Extended Bose–Hubbard model on the simple orthorhombic lattice at fixed chemical potential: moment bootstrap

Each site of the infinite simple orthorhombic lattice holds any number of bosons, n = b†b. A site has 2 a-axis bonds, 2 b-axis bonds and 2 c-axis bonds.
H = −Σ_a-axis (b_i†b_j + h.c.) − ¼ Σ_b-axis (b_i†b_j + h.c.) − ¼ Σ_c-axis (b_i†b_j + h.c.) + ½ Σ_a-axis n_i n_j + (1/8) Σ_b-axis n_i n_j + (1/8) Σ_c-axis n_i n_j + (5/2) Σ n_i(n_i − 1) − 3 Σ n_i.
Bound e, the lowest energy per site over all particle numbers.

Bounds and proved ranges are rounded outwards (lower ends down, upper ends up). Gaps come from the rounded bounds.

For a first lower bound, dropping (b_i − b_j)†(b_i − b_j) ≥ 0 and n_i n_j ≥ 0 from every bond leaves (5/2)n(n − 1) − 6n on each site. For n = 0, 1, 2, … this convex function starts 0, −6, −7, −3, 6, so e ≥ −7.

Trial states give the upper bounds −3.667 from a mean-field product with ⟨n⟩ = 1.14 and |⟨b⟩| = 0.98; −3.748 from a product of clusters of 4 sites.

The bootstrap works with the moments of a large periodic lattice's ground state, which stays a ground state when averaged over the space group, complex conjugation and the global phase. Let 1 be a neighbour of site 0 across an a-axis bond, 2 be a neighbour across a b-axis bond and 3 be a neighbour across a c-axis bond, and average over the choices. Then
e = −3⟨n⟩ + (5/2)⟨b†²b²⟩ − 2⟨b₀†b₁⟩ − ½⟨b₀†b₂⟩ − ½⟨b₀†b₃⟩ + ½⟨n₀n₁⟩ + (1/8)⟨n₀n₂⟩ + (1/8)⟨n₀n₃⟩.
Minimizing this under constraints that the ground state obeys gives a lower bound. For any operators O, the matrix ⟨O†O′⟩ is positive (positivity), and ⟨[H, O]⟩ = 0 (stationarity). As no O can lower the energy, the matrix G(O, O′) = ½⟨O†[H, O′] + O′†[H, O]⟩ is positive too (stability). For example,
G(b, b) = 3⟨n⟩ − 5⟨b†²b²⟩ + 2⟨b₀†b₁⟩ + ½⟨b₀†b₂⟩ + ½⟨b₀†b₃⟩ − ⟨n₀n₁⟩ − ¼⟨n₀n₂⟩ − ¼⟨n₀n₃⟩
G(b†, b†) = −3 + (17/2)⟨n⟩ + 5⟨b†²b²⟩ − 2⟨b₀†b₁⟩ − ½⟨b₀†b₂⟩ − ½⟨b₀†b₃⟩ + ⟨n₀n₁⟩ + ¼⟨n₀n₂⟩ + ¼⟨n₀n₃⟩
G(n, n) = 2⟨b₀†b₁⟩ + ½⟨b₀†b₂⟩ + ½⟨b₀†b₃⟩
G(b², b²) = ⟨b†²b²⟩ − 10⟨b†³b³⟩ + 4⟨b₀†²b₀b₁⟩ + ⟨b₀†²b₀b₂⟩ + ⟨b₀†²b₀b₃⟩ − 2⟨b₀†²b₁†b₀²b₁⟩ − ½⟨b₀†²b₂†b₀²b₂⟩ − ½⟨b₀†²b₃†b₀²b₃⟩
G(b†b², b†b²) = −2⟨b†²b²⟩ − 12⟨b†³b³⟩ − 5⟨b†⁴b⁴⟩ + 4⟨b₀†²b₀b₁⟩ + ⟨b₀†²b₀b₂⟩ + ⟨b₀†²b₀b₃⟩ − ⟨b₀†²b₁†b₀²b₁⟩ − ¼⟨b₀†²b₂†b₀²b₂⟩ − ¼⟨b₀†²b₃†b₀²b₃⟩ + 2⟨b₀†³b₀²b₁⟩ + ½⟨b₀†³b₀²b₂⟩ + ½⟨b₀†³b₀²b₃⟩ − ⟨b₀†³b₁†b₀³b₁⟩ − ¼⟨b₀†³b₂†b₀³b₂⟩ − ¼⟨b₀†³b₃†b₀³b₃⟩
G(b†², b†²) = −2 + 62⟨n⟩ + 59⟨b†²b²⟩ + 10⟨b†³b³⟩ − 8⟨b₀†b₁⟩ − 2⟨b₀†b₂⟩ − 2⟨b₀†b₃⟩ + 8⟨n₀n₁⟩ + 2⟨n₀n₂⟩ + 2⟨n₀n₃⟩ − 4⟨b₀†²b₀b₁⟩ − ⟨b₀†²b₀b₂⟩ − ⟨b₀†²b₀b₃⟩ + 2⟨b₀†²b₁†b₀²b₁⟩ + ½⟨b₀†²b₂†b₀²b₂⟩ + ½⟨b₀†²b₃†b₀²b₃⟩
G(b, b†b²) = −2⟨b†²b²⟩ − 5⟨b†³b³⟩ + 2⟨b₀†²b₀b₁⟩ + ½⟨b₀†²b₀b₂⟩ + ½⟨b₀†²b₀b₃⟩ − ⟨b₀†²b₁†b₀²b₁⟩ − ¼⟨b₀†²b₂†b₀²b₂⟩ − ¼⟨b₀†²b₃†b₀²b₃⟩

The first rung is positivity for the operators 1, b₀², b₀³, and b, b† and n on site 0 and its 6 neighbours. Later rungs add stationarity and stability, which grow with the moments in use, and these groups of operators with their adjoints (not counting any that the first rung has):
hops (12 operators): b_i†b_j, n_j on bonds at site 0
far (36 operators): b within two steps
cubics (62 operators): b_i, n_i b_i, n_i b_j, b_i†b_j² on the hops' bonds
pairs (25 operators): b_i², b_i b_j there
quartics (37 operators): b_i†²b_i², b_i†²b_i b_j, n_i n_j there
integers: ⟨O†(n₀ − m)(n₀ − m − 1)O′⟩ is positive, for m = 0…3 and O of degree 2 or less
Each dual certificate is checked in interval arithmetic. Its residual is controlled by a priori bounds ⟨b†ᵏbᵏ⟩ ≤ 2.2, 2.7, 2.5, 2.6, … for k = 1, 2, …, which follow from G(bᵏ, bᵏ) ≥ 0.

Each row keeps the earlier constraints. Where there was a choice, the first column shows the gap that each candidate would leave, and the best was taken. Gaps to −3.748 are relative to the size of the best trial state's hopping energy, which is 2.91.
gap if added | added | moments | largest matrix | e ≥ | gap | seconds (other candidates excluded)
– | first rung | 21 | 8 | −5.558 | 62% | 0.03
– | stationarity and stability | 73 | 8 | −5.558 | 62% | 0.03
hops 15%, far 62%, cubics 22%, pairs 62%, quartics 52%, integers 52% | hops | 359 | 20 | −4.180 | 15% | 0.2
far 15%, cubics 9.8%, pairs 11%, quartics 8.8%, integers 15% | quartics | 775 | 57 | −4.003 | 8.8% | 1
far 8.8%, cubics 7.9%, pairs 8.7%, integers 8.5% | cubics | 2457 | 57 | −3.977 | 7.9% | 14
far 5.9%, pairs 7.8%, integers 7.8% | far | 3761 | 57 | −3.919 | 5.9% | 49
pairs 5.9%, integers 5.8% | integers | 3761 | 57 | −3.917 | 5.8% | 48
– | pairs | 3761 | 57 | −3.914 | 5.7% | 55
The last rung has 193 stationarity equations. Its gap is 11% without stability, 9.2% without hops, 8.3% without cubics, 7.8% without far, 6.9% without quartics, 5.9% without integers, 5.8% without stationarity and 5.8% without pairs.

Some optimal moments of the first and last rungs follow. They are uncertified, and quantities at an optimum use their unrounded values. Extremizing a moment on the last rung, with the energy held below the best trial state's, proves a range for it. A dash marks a first-rung moment that isn't in e, or a range that wasn't calculated.
moment | first rung | last rung | proved range
⟨n⟩ | 1.31 | 1.17 | 1.05 to 1.26
⟨b†²b²⟩ | 0.40 | 0.66 | 0.44 to 0.82
⟨b₀†b₁⟩ | 1.31 | 1.03 | 0.84 to 1.12
⟨b₀†b₂⟩ | 1.308 | 0.952 | –
⟨b₀†b₃⟩ | 1.308 | 0.952 | –
⟨n₀n₁⟩ | 1.710 | 1.237 | –
⟨b†³b³⟩ | – | 0.167 | –
At the last optimum, G(b, b†b²)² ≤ G(b, b) G(b†b², b†b²) reads 0.628² ≤ 1.33 × 1.21. The density is strictly between 1 and 2, which excludes a Mott insulator of integer filling. In all, −3.914 ≤ e ≤ −3.748. Fitted to the last rung's moments, the operator A ≈ b₀ + 0.69n₀b₀ − 0.5 Σ_a-axis b_j − 0.15 Σ_b-axis b_j − 0.15 Σ_c-axis b_j + 0.045n₀ Σ_a-axis b_j + 0.029n₀ Σ_b-axis b_j + 0.029n₀ Σ_c-axis b_j − 0.037 Σ_a-axis n_j b_j − 0.04 Σ_b-axis n_j b_j − 0.04 Σ_c-axis n_j b_j has ⟨A†A⟩ = 0.0018 before rounding, against 1.2 for its first term alone, so its square is a nearly tight constraint.

With stationarity, stability, hops, quartics and cubics added, at other chemical potentials:
coefficient of Σ n | e ≥ | trial state's e | ⟨n⟩
−1/2 | −1.56 | −1.38 | 0.59 to 0.89
−7/4 | −2.65 | −2.43 | 0.79 to 1.10
−17/4 | −5.56 | −5.31 | 1.20 to 1.50
−11/2 | −7.40 | −7.12 | 1.40 to 1.69